A one-dimensional mixture of one Bose gas and one Fermi gas with contact repulsion

Spinless particles fill an infinite line, with ħ = 1, total density 1 and pair potentials λc δ(x − x′). We bound the ground-state energy per particle, E, at λ = 0.02, 0.2, 1 and 5.

Species | Density | Mass | c with A | c with B
A (boson) | 0.7 | 1 | 5 | 2
B (fermion) | 0.3 | 1 | 2 | –

Bounds on E and e(γ) are rounded outwards (lower ones down, upper ones up). Gaps come from the printed numbers.

A Lieb–Liniger gas of density n, inverse mass μ and coupling g has the energy density μn³e(γ)/2, with γ = g/(μn). Here e rises from γ at weak coupling to π²/3, and is enclosed from its integral equation, at the unrounded γ. The lowest state of any symmetry is bosonic, so this is a lower bound for any set of species that share μ and g. Split H into such pieces, where the μ's of those that hold a species add to at most its 1/mass, and the g's of those that hold a pair to at most its λc. The pieces' energies add to a lower bound. Like fermions never meet, so their coupling counts as ∞.

λ | Piece | n | μ | g | γ | e(γ) ≥ | Energy
0.02 | AB | 1 | 0.059 | 0.04 | 0.678 | 0.4704 | 0.01388
0.02 | A | 0.7 | 0.941 | 0.06 | 0.0911 | 0.07995 | 0.01290
0.02 | B | 0.3 | 0.941 | ∞ | ∞ | 3.289 | 0.04178
So E ≥ 0.0685.
0.2 | AB | 1 | 0.37 | 0.4 | 1.08 | 0.6782 | 0.12547
0.2 | A | 0.7 | 0.63 | 0.6 | 1.36 | 0.8040 | 0.08687
0.2 | B | 0.3 | 0.63 | ∞ | ∞ | 3.289 | 0.02797
So E ≥ 0.2403.
1 | AB | 1 | 0.57 | 2 | 3.51 | 1.477 | 0.4209
1 | A | 0.7 | 0.43 | 3 | 9.97 | 2.308 | 0.1702
1 | B | 0.3 | 0.43 | ∞ | ∞ | 3.289 | 0.0191
So E ≥ 0.610.
5 | AB | 1 | 1 | 10 | 10.0 | 2.310 | 1.1550
So E ≥ 1.155. Unused coupling: AA 15.

From above, a group of species shares one Lieb–Liniger wavefunction, with μ averaged over its particles and g over its pairs. Groups that overlap are independent, and add the mean field λc n n′ for each two of their species. Separate domains divide the line; n is then the density inside one, and its energy is weighted by its share.

λ | Group | Domain (share) | n | μ | g | γ | e(γ) ≤ | Energy
0.02 | A | 1 (1) | 0.7 | 1 | 0.1 | 0.143 | 0.1213 | 0.02080
0.02 | B | 1 (1) | 0.3 | 1 | ∞ | ∞ | 3.290 | 0.04442
Mean field adds 0.00840, so E ≤ 0.0737.
0.2 | A | 1 (1) | 0.7 | 1 | 1 | 1.43 | 0.8329 | 0.14284
0.2 | B | 1 (1) | 0.3 | 1 | ∞ | ∞ | 3.290 | 0.04442
Mean field adds 0.08400, so E ≤ 0.2713.
1 | A | 1 (1) | 0.7 | 1 | 5 | 7.14 | 2.059 | 0.3531
1 | B | 1 (1) | 0.3 | 1 | ∞ | ∞ | 3.290 | 0.0444
Mean field adds 0.4200, so E ≤ 0.818.
5 | A | 1 (0.68) | 35/34 | 1 | 25 | 24.3 | 2.812 | 1.0429
5 | B | 2 (0.32) | 15/16 | 1 | ∞ | ∞ | 3.290 | 0.4337
So E ≤ 1.477.

Method | λ = 0.02 | λ = 0.2 | λ = 1 | λ = 5
E ≥, pieces of one species (0.01 s per λ) | 0.0652 | 0.1872 | 0.397 | 0.550
E ≥, pieces of up to two species (0.02 s) | 0.0685 | 0.2403 | 0.610 | 1.155
E ≤, all independent | 0.0737 | 0.2713 | 0.818 | 2.651
E ≤, one group | 1.6450 | 1.6450 | 1.645 | 1.645
E ≤, all apart | 0.1654 | 0.5138 | 1.052 | 1.477
E ≤, best grouping | 0.0737 | 0.2713 | 0.818 | 1.477
best gap/upper bound | 7.1% | 11% | 25% | 22%